³²S in the d5/2–s1/2–d3/2 shell model with pairing and quadrupole forces, spin 0

³²S is modelled as eight protons and eight neutrons outside an inert ¹⁶O core, in the finite basis of the orbits 0d5/2, 1s1/2 and 0d3/2 at ε = 0, 0.9 and 5.1 MeV. They interact only through isovector pairing of time-reversed states, with G = 0.8 MeV (so that a J = 0 pair in one orbit gains (j + ½)G), and the force −0.4 MeV·(r₁r₂/b²)² P₂(cos θ₁₂) between distinct nucleons, for oscillator orbitals of length b. Bound E, the lowest of the 1,161 levels with spin I = 0.

Bounds are rounded outwards (lower ones down, upper ones up). Gaps come from the printed numbers, and each set of other percentages is rounded to sum to 100%, counting any unlisted rest.

Diagonal elements of the interaction V, in MeV:
d5/2–d5/2, J = 0…5: −3.52, −0.74, −0.11, 0.46, 0.56, −0.40
d5/2–s1/2, J = 2, 3: 0.16, −0.80 (T = 0) and −0.16, 0.80 (T = 1)
d5/2–d3/2, J = 1…4: −0.87, 0.30, 0.43, −0.40 (T = 0) and −0.70, −0.08, 0.80, −0.16 (T = 1)
s1/2–s1/2, J = 0, 1: −0.80, 0
s1/2–d3/2, J = 1, 2: −0.80, −0.16 (T = 0) and 0.80, 0.16 (T = 1)
d3/2–d3/2, J = 0…3: −2.58, −0.20, 0.59, −0.20
Between J = 0 pairs in d5/2, s1/2, d3/2, V ≈ [−3.52, −2.77, −2.30; −2.77, −0.80, −2.26; −2.30, −2.26, −2.58].

Average over all determinants of protons (d5/2)⁶ (s1/2)², neutrons (d5/2)⁶ (s1/2)². Pair counts times means of the unrounded V, isospin 0 then 1, are 21·(−0.160) + 45·0.064 for d5/2–d5/2, 12·(−0.400) + 36·0.400 for d5/2–s1/2 and 3·0 + 3·(−0.800) for s1/2–s1/2. With Σε = 3.6, this centroid, taken without regard to spin, is 10.32.

H is the sum over 120 pairs of V + (ε₁ + ε₂)/15, whose lowest eigenvalues, with their (J, T), are at least −7.130 (0, 1), −2.412 (1, 0), −1.764 (3, 0), −1.647 (2, 1), −1.564 (2, 0) and −1.441 (1, 0). So E ≥ 120·(−7.130) ≥ −855.60. By Yang's bound one pair state holds at most 16·10/(2·24) = 10/3 pairs, so filling the multiplets gives E ≥ 10·(−7.130) + 10·(−2.412) + (70/3)·(−1.764) + 50·(−1.647) + (50/3)·(−1.564) + 10·(−1.441) ≥ −259.41.

Minimizing ⟨H⟩ over two-body density matrices that obey necessary conditions gives a lower bound. Coupled to good angular momentum, the matrix has 63 entries, with ⟨I²⟩ = 0. D, Q and G require ⟨O†O⟩ ≥ 0 for O = aa, a†a† and a†a, and T1 and T2 require ⟨O†O + OO†⟩ ≥ 0 for a†a†a† and a†a†a, in blocks labelled by the rank and isospin of O. Where a row's optimum clearly violates a block not yet imposed, one is named.
conditions | blocks, largest size | E ≥ | gap | violated eigenvalue | time
D | 10, 5 | −540.55 | 4766% | G(1, 0): −15 | 20 ms
DQ | 20, 5 | −103.19 | 903% | G(1, 0): −3.0 | 30 ms
DG | 22, 8 | −24.01 | 203% | Q(3, 0): −0.24 | 0.1 s
DQG | 32, 8 | −10.63 | 85% | T2(1/2, 1/2): −0.18 | 80 ms
+T1 | 45, 22 | −9.80 | 78% | T2(3/2, 1/2): −0.12 | 0.2 s
+T2 | 60, 66 | −3.02 | 18% | – | 1 s
From above, diagonalization (28,503 states, 5 s) gives −1.00. So −3.02 ≤ E ≤ −1.00 MeV, with the lower bound from the +T2 row, whose own certificate isn't printed. Gaps to that upper bound are shares of 11.32 MeV, the trial state's gain below the centroid.

In the trial state, the DQG certificate's squares make up its gap of 9.63 MeV (Q 51%, G 49%). Of its 12 G blocks, these matter most. Listed, from unrounded values, are the lowest eigenvalue at the DQ optimum, the MeV lost if the block is dropped, its squares' value in the trial state, and the main transitions in its leading square (where that is well determined).
block | eigenvalue | loss | value | transitions
(0, 1) | −0.87 | 9.1 | 0.06 | 43% d5/2→d5/2, 33% d3/2→d3/2, 24% s1/2→s1/2
(1, 0) | −3.00 | 7.8 | 0.71 | –
(1, 1) | −0.92 | 2.6 | 1.79 | 50% d3/2→d5/2, 22% d5/2→d5/2, 17% s1/2→s1/2
(2, 0) | −2.35 | 2.2 | 0.84 | 34% d3/2→d5/2, 17% d3/2→s1/2, 16% s1/2→d3/2
(3, 0) | −1.85 | 2.0 | 0.57 | 47% d3/2→d3/2, 28% s1/2→d5/2, 15% d5/2→s1/2
(5, 0) | −0.37 | 0.45 | 0.22 | 100% d5/2→d5/2
(4, 0) | −0.90 | 0.24 | 0.20 | 79% d3/2→d5/2, 21% d5/2→d3/2
(2, 1) | −0.52 | 0.046 | 0.19 | 33% d3/2→d5/2, 31% d3/2→s1/2, 30% s1/2→d5/2

The orbits' occupations (uncertified), and the number of pairs in the fullest J = 0 isotriplet:
optimum | d5/2 | s1/2 | d3/2 | pairs
DQ | 8.47 | 2.00 | 5.53 | 20.44
DQG | 9.39 | 2.36 | 4.25 | 4.45
+T1 | 9.23 | 2.66 | 4.11 | 4.52
+T2 | 9.97 | 2.61 | 3.42 | 3.69
diagonalization | 10.16 | 2.50 | 3.34 | 3.79

With ⟨H⟩ ≤ −1 added, the last rung proves that the lowest state has, on average, 8.54 to 11.23 nucleons in d5/2, 1.37 to 3.55 in s1/2 and 1.92 to 4.80 in d3/2. So d5/2 holds at least 0.77 fewer than the 12 of simple filling.